Building the Kantorovich potential of six electrons on 11 sites of a triangular lattice

A finite lattice model has six electrons, at most one per site. Along two unit vectors at 60°, the sites are A (1,0), B (0,1), C (2,1), D (0,2), E (2,2), F (0,3), G (1,3), H (2,3), J (0,4), K (1,4), L (0,5):

   A
  B   C
   D   E
    F G H
     J K
      L

The screened pair energy 120 exp(−r/5)/r is rounded to w = 98, 49, 40, 27, 22, 17, 16, 13, 10 at squared distances r² = 1, 3, 4, 7, 9, 12, 13, 16, 21. The mean occupations are ρ = A 0.85, B 0.75, C 0.2, D 0.85, E 0.2, F 0.9, G 0.35, H 0.35, J 0.75, K 0.25, L 0.55. A plan is a mixture of configurations (lists of occupied sites) with these means, and V is the least mean repulsion of any plan. No quantum state with these occupations has less.

The pair energies are
   B  C  D  E  F  G  H  J  K  L
A 98 49 49 27 27 22 16 16 13 10
B    40 98 27 40 27 17 22 16 13
C       49 98 40 49 40 27 27 17
D          40 98 49 27 40 27 22
E             49 98 98 40 49 27
F                98 40 98 49 40
G                   98 98 98 49
H                      49 98 40
J                         98 98
K                            98

Given any potential u on the sites, call a configuration's repulsion minus its sum of u its net energy. If c is the lowest of the 462 net energies, averaging gives V ≥ c + Σ u_i ρ_i. Start from the potential of ρ less the one unit of charge nearest the site (its own first), rounded: u = A 174, B 235, C 187, D 282, E 188, F 300, G 294, H 167, J 271, K 228, L 167. The lowest are ABCFGL, BCDGJL, with c = 619 − 174 − 235 − 187 − 300 − 294 − 167 = −738, so V ≥ −738 + 1422.3 = 684.3.

If every lowest configuration has at most k electrons in a set S, but ρ(S) > k, raising u on S by δ gains δ(ρ(S) − k), until a fuller configuration ties. Each step scans many sets for an S with a large gain. It lists the configurations that are lowest, then one that ties with them soonest and its present net energy.
1. S = ABDFHJL has ρ = 5 but gets 4 from ABCFGL, BCDGJL. BCDFHJ has 5 there, at 725 − 235 − 187 − 282 − 300 − 167 − 271 = −717, so δ = 21. Now u = (195, 256, 187, 303, 188, 321, 294, 188, 292, 228, 188), c = −822, V ≥ 705.3.
2. S = ABDEKL has ρ = 3.45 but gets at most 3 from ABCFGL, BCDFHJ, BCDFHL, BCDGJL. ABDFGL has 4 there, at 740 − 195 − 256 − 303 − 321 − 294 − 188 = −817, so δ = 5. Now u = (200, 261, 187, 308, 193, 321, 294, 188, 292, 233, 193), c = −837, V ≥ 707.55.
3. S = EFJKL has ρ = 2.65 but gets 2 from ABCFGL, ABDFGL, ABDGJL, BCDFHL, BCDGJL. ABCFJK has 3 there, at 660 − 200 − 261 − 187 − 321 − 292 − 233 = −834, so δ = 3. Now u = (200, 261, 187, 308, 196, 324, 294, 188, 295, 236, 196), c = −843, V ≥ 709.5.
4. S = DEFGHJ has ρ = 3.4 but gets at most 3 from ABCFGL, ABCFJK, ABDFGL, ABDGJL, ABEFJK, ACDFJK, BCDFHL, BCDGJL. ABDFHJ has 4 there, at 735 − 200 − 261 − 308 − 324 − 188 − 295 = −841, so δ = 2. Now u = (200, 261, 187, 310, 198, 326, 296, 190, 297, 236, 196), c = −849, V ≥ 710.3.
5. S = ABCDEFJL has ρ = 5.05 but gets 5 from ABDFGL, ABDFHJ, ABDGJL, ABEFJK, ACDFJK, ADFHJL, BCDFHL, BCDGJL. ABEFJL has 6 there, at 632 − 200 − 261 − 198 − 326 − 297 − 196 = −846, so δ = 3. Now u = (203, 264, 190, 313, 201, 329, 296, 190, 300, 236, 199), c = −864, V ≥ 710.45.
6. S = BDFJKL has ρ = 4.05 but gets 4 from ABDFGL, ABDFHJ, ABDGJL, ABEFJK, ABEFJL, ACDFJK, ADEFJL, ADFHJL, BCDFHL, BCDGJL. BCDFJK has 5 there, at 769 − 264 − 190 − 313 − 329 − 300 − 236 = −863, so δ = 1. Now u = (203, 265, 190, 314, 201, 330, 296, 190, 301, 237, 200), c = −868, V ≥ 710.5.

The lowest configurations can now be mixed into ρ, and such a plan attains the bound:
probability | configuration | repulsion | sum of u
0.25 | ABDFGL | 740 | 1608
0.2 | ABDFHJ | 735 | 1603
0.15 | ABEFJK | 669 | 1537
0.15 | ADFHJL | 670 | 1538
0.1 | BCDGJL | 698 | 1566
0.05 | ACDFJK | 707 | 1575
0.05 | ADEFJL | 681 | 1549
0.05 | BCDFJK | 769 | 1637
Hence V = 0.25·740 + 0.2·735 + 0.15·669 + 0.15·670 + 0.1·698 + 0.05·707 + 0.05·681 + 0.05·769 = 710.5, which is 92.12 below the mean field, Σ_{i<j} w_ij ρ_i ρ_j ≈ 802.62. Relative to that 92.12, the gap was 28% initially, 5.6% after step 1, 1.1% after step 3 and 0.054% after step 5.